Quantum Max Cut on a square antiprism, with weights

On 8 qubits, hᵢⱼ = (1 − SWAPᵢⱼ)/2 projects on a singlet. Bound the top eigenvalue λ of Σ w hᵢⱼ over the 16 edges:
w = 2 on 1–5, 1–6, 2–6, 2–7, 3–7, 3–8, 4–5, 4–8
w = 1 on 1–2, 1–4, 2–3, 3–4, 5–6, 5–8, 6–7, 7–8

Bounds are rounded outwards (lower ones down, upper ones up). Percentages come from the printed bounds.

Any state's score bounds λ from below. A maximum cut, {1,4,6,7,8} | {2,3,5}, misses 1–4, 1–6, 2–3, 4–8, 6–7, 7–8, and scores 16/2 as a product state. Singlets on the matching 1–6, 2–7, 3–8, 4–5 leave 1/4 on the other edges, and score 8 + 16/4 = 12.

From above, a star of d edges has Σh ≤ (d+1)/2, so the positive parts of 2⟨h⟩ − 1 form a fractional matching. Its dual, yᵢ + yⱼ ≥ w with y = 3/2 on {1,2,3,4} and 1/2 on {5,6,7,8}, gives λ ≤ (24 + 8)/2 = 16.

Squares of Hermitian operators are nonnegative, and expand by h² = h and {hᵢⱼ, hᵢₖ} = (hᵢⱼ + hᵢₖ − hⱼₖ)/2. Images are under the 16 symmetries generated by (2 4)(5 6)(7 8), (1 2)(3 4)(5 7) and (1 5 4 8 3 7 2 6).
  (3 − 2(h₁₂ + h₁₆ + h₂₆))² = 9 − 6(h₁₂ + h₁₆ + h₂₆), weight 1, 8 images
The weighted sum is ≥ 0, with constant 8×9 = 72. Each coefficient of −h should reach 6w:
  8 edges like 1–2: 6
  8 edges like 1–5: 2×6 = 12
So λ ≤ 72/6 = 12.

The matching state attains this, so λ = 12 exactly, and the stars are 33% off. At level k of a hierarchy, a semidefinite program finds the best sum of squares of degree-k polynomials in Paulis or swaps:
  Pauli level 1 (4 moments): λ ≤ 14.4853, 21% off
  swap level 1 (26 moments): λ ≤ 12.00001, <0.001% off

Total spin 4 scores 0. For each lower total spin S, the top eigenvalue, and its bound from swap level 1 with ⟨hS²⟩ = S(S+1)⟨h⟩ imposed:
  S = 3, irrep [7,1], dimension 8 − 1 = 7: x/2 ≈ 4.414, where x² − 12x + 28 = 0; bound 4.826
  S = 2, irrep [6,2], dimension 28 − 8 = 20: x/2 ≈ 8.449, where x² − 24x + 120 = 0; bound 8.881
  S = 1, irrep [5,3], dimension 56 − 28 = 28: x/2 ≈ 11.191, where x³ − 46x² + 648x − 2672 = 0; bound 11.506
  S = 0, irrep [4,4], dimension 70 − 56 = 14: 12; bound 12.001
Only S = 0 has a bound reaching λ.